The least kinetic energy at given moments

(a) A state of a particle on the unit 3-sphere has ⟨c⟩ = 2/9, ⟨c²⟩ = 13/36, ⟨c³⟩ = 13/108, ⟨c⁴⟩ = 91/432, ⟨c⁵⟩ = 17/216 and ⟨c⁶⟩ = 31/216, where c = cos θ and θ is the angle from a pole. Bound the least possible value T of ‖∇ψ‖² for such a state, with ‖ψ‖ = 1.
(b) As in (a), with ⟨c⟩ = 2/5, ⟨c²⟩ = 3/8, ⟨c³⟩ = 13/60, ⟨c⁴⟩ = 53/240, ⟨c⁵⟩ = 17/120 and ⟨c⁶⟩ = 29/192.
(c) As in (a), with ⟨c⟩ = 18/31, ⟨c²⟩ = 109/248, ⟨c³⟩ = 39/124, ⟨c⁴⟩ = 133/496, ⟨c⁵⟩ = 51/248 and ⟨c⁶⟩ = 369/1984.

Bounds are rounded outwards (lower ones down, upper ones up). Gaps and percentages come from the rounded numbers as printed.

(a) Every real W(θ) gives T ≥ ⟨div W − W²⟩, where div W = W′ + 2W cot θ. For W = ΣaᵢWᵢ that is a·b − a·Ma, with bᵢ = ⟨div Wᵢ⟩ and Mᵢⱼ = ⟨WᵢWⱼ⟩, and it is largest at Ma = b/2.

Take W₁ = sin θ:
  b₁ = ⟨3c⟩ = 2/3
  M₁₁ = ⟨−c² + 1⟩ = −13/36 + 1 = 23/36
The best field is W = (12/23) sin θ, so T ≥ ((12/23)·(2/3))/2 = 4/23 > 0.1739.

Add W₂ = c sin θ:
  b₂ = ⟨4c² − 1⟩ = 13/9 − 1 = 4/9
  M₁₂ = ⟨−c³ + c⟩ = −13/108 + 2/9 = 11/108
  M₂₂ = ⟨−c⁴ + c²⟩ = −91/432 + 13/36 = 65/432
The best field is W = (5040c/4001 + 1284/4001) sin θ, so T ≥ ((1284/4001)·(2/3) + (5040/4001)·(4/9))/2 = 1548/4001 > 0.3869.

Add W₃ = c² sin θ:
  b₃ = ⟨5c³ − 2c⟩ = 65/108 − 4/9 = 17/108
  M₁₃ = ⟨−c⁴ + c²⟩ = −91/432 + 13/36 = 65/432
  M₂₃ = ⟨−c⁵ + c³⟩ = −17/216 + 13/108 = 1/24
  M₃₃ = ⟨−c⁶ + c⁴⟩ = −31/216 + 91/432 = 29/432
The best field is W = (−152584c²/203027 + 275848c/203027 + 97886/203027) sin θ, so T ≥ ((97886/203027)·(2/3) + (275848/203027)·(4/9) − (152584/203027)·(17/108))/2 > 0.4034.

The given moments are those of ψ = 1 + c/2 + c², as follows from ⟨cⁿ⁺²⟩/⟨cⁿ⟩ = (n + 1)/(n + 4) and odd moments vanishing on the bare measure. In those averages
  norm = ⟨c⁴ + c³ + 9c²/4 + c + 1⟩ = 1/8 + 9/16 + 1 = 27/16
  kinetic = ⟨−4c⁴ − 2c³ + 15c²/4 + 2c + 1/4⟩ = −1/2 + 15/16 + 1/4 = 11/16
so T ≤ (11/16)/(27/16) = 11/27 < 0.4075.

So 0.4034 ≤ T ≤ 0.4075, a gap of 1.0% of the upper bound. The successive lower bounds 0.1739, 0.3869 and 0.4034 reach 43%, 94.9% and 99.0% of it.

(b) Take W₁ = sin θ:
  b₁ = ⟨3c⟩ = 6/5
  M₁₁ = ⟨−c² + 1⟩ = −3/8 + 1 = 5/8
The best field is W = (24/25) sin θ, so T ≥ ((24/25)·(6/5))/2 = 72/125 = 0.576.

Add W₂ = c sin θ:
  b₂ = ⟨4c² − 1⟩ = 3/2 − 1 = 1/2
  M₁₂ = ⟨−c³ + c⟩ = −13/60 + 2/5 = 11/60
  M₂₂ = ⟨−c⁴ + c²⟩ = −53/240 + 3/8 = 37/240
The best field is W = (1332c/1807 + 1344/1807) sin θ, so T ≥ ((1344/1807)·(6/5) + (1332/1807)·(1/2))/2 = 5697/9035 > 0.63054.

Add W₃ = c² sin θ:
  b₃ = ⟨5c³ − 2c⟩ = 13/12 − 4/5 = 17/60
  M₁₃ = ⟨−c⁴ + c²⟩ = −53/240 + 3/8 = 37/240
  M₂₃ = ⟨−c⁵ + c³⟩ = −17/120 + 13/60 = 3/40
  M₃₃ = ⟨−c⁶ + c⁴⟩ = −29/192 + 53/240 = 67/960
The best field is W = (−49064c²/39779 + 43876c/39779 + 37420/39779) sin θ, so T ≥ ((37420/39779)·(6/5) + (43876/39779)·(1/2) − (49064/39779)·(17/60))/2 > 0.66543.

The given moments are those of ψ = 1 + c + c², as follows from ⟨cⁿ⁺²⟩/⟨cⁿ⟩ = (n + 1)/(n + 4) and odd moments vanishing on the bare measure. In those averages
  norm = ⟨c⁴ + 2c³ + 3c² + 2c + 1⟩ = 1/8 + 3/4 + 1 = 15/8
  kinetic = ⟨−4c⁴ − 4c³ + 3c² + 4c + 1⟩ = −1/2 + 3/4 + 1 = 5/4
so T ≤ (5/4)/(15/8) = 2/3 < 0.66667.

So 0.66543 ≤ T ≤ 0.66667, a gap of 0.19% of the upper bound. The successive lower bounds 0.57600, 0.63054 and 0.66543 reach 86%, 94.6% and 99.81% of it.

(c) Take W₁ = sin θ:
  b₁ = ⟨3c⟩ = 54/31
  M₁₁ = ⟨−c² + 1⟩ = −109/248 + 1 = 139/248
The best field is W = (216/139) sin θ, so T ≥ ((216/139)·(54/31))/2 = 5832/4309 > 1.35.

Add W₂ = c sin θ:
  b₂ = ⟨4c² − 1⟩ = 109/62 − 1 = 47/62
  M₁₂ = ⟨−c³ + c⟩ = −39/124 + 18/31 = 33/124
  M₂₂ = ⟨−c⁴ + c²⟩ = −133/496 + 109/248 = 85/496
The best field is W = (5952/3103 − 2380c/3103) sin θ, so T ≥ ((5952/3103)·(54/31) − (2380/3103)·(47/62))/2 > 1.37.

Add W₃ = c² sin θ:
  b₃ = ⟨5c³ − 2c⟩ = 195/124 − 36/31 = 51/124
  M₁₃ = ⟨−c⁴ + c²⟩ = −133/496 + 109/248 = 85/496
  M₂₃ = ⟨−c⁵ + c³⟩ = −51/248 + 39/124 = 27/248
  M₃₃ = ⟨−c⁶ + c⁴⟩ = −369/1984 + 133/496 = 163/1984
The best field is W = (−243576c²/79763 + 87652c/79763 + 156804/79763) sin θ, so T ≥ ((156804/79763)·(54/31) + (87652/79763)·(47/62) − (243576/79763)·(51/124))/2 > 1.50.

The given moments are those of ψ = 1 + 3c + c², as follows from ⟨cⁿ⁺²⟩/⟨cⁿ⟩ = (n + 1)/(n + 4) and odd moments vanishing on the bare measure. In those averages
  norm = ⟨c⁴ + 6c³ + 11c² + 6c + 1⟩ = 1/8 + 11/4 + 1 = 31/8
  kinetic = ⟨−4c⁴ − 12c³ − 5c² + 12c + 9⟩ = −1/2 − 5/4 + 9 = 29/4
so T ≤ (29/4)/(31/8) = 58/31 < 1.88.

So 1.50 ≤ T ≤ 1.88, a gap of 20% of the upper bound. The successive lower bounds 1.35, 1.37 and 1.50 reach 72%, 73% and 80% of it.